Sobolev's inequality for an ellipsoidal well

A particle in three dimensions has H = −∇² − λv (ħ²/2m = 1), with v = 1/(s(s + 1)³) and s² = x² + 2xy + 3y² + 2z². Enclose the coupling λ* above which it binds.

Bounds are rounded outwards (lower ones down, upper ones up). Their gap and ratio come from the rounded numbers as printed.

Sobolev's inequality ∫|∇ψ|² ≥ 3(π/2)^(4/3)‖ψ‖₆² and Hölder's exclude binding while λ(∫v^(3/2))^(2/3) ≤ 3(π/2)^(4/3). The form s² has the matrix [[1, 1, 0], [1, 3, 0], [0, 0, 2]], with determinant 4 and trace 6. As ∫s²v^(3/2) ds = 16/105, ∫v^(3/2) = 4π·(16/105)/√4 = 32π/105, and λ* ≥ 3(11025π²/16384)^(1/3) > 5.63.

For a trial function f(s), cut off far out, |∇s|² averages to a third of the trace. Here f = 1/(s + 1) has ∫s²f′² ds = 1/3 and ∫s²vf² ds = 1/12, so λ* ≤ 2·(1/3)/(1/12) = 8.

So 5.63 ≤ λ* ≤ 8.00, a gap of 30% of the upper bound. The bounds' ratio is 1.42, of which a factor 1.26 is the arithmetic over the geometric mean of the matrix's eigenvalues.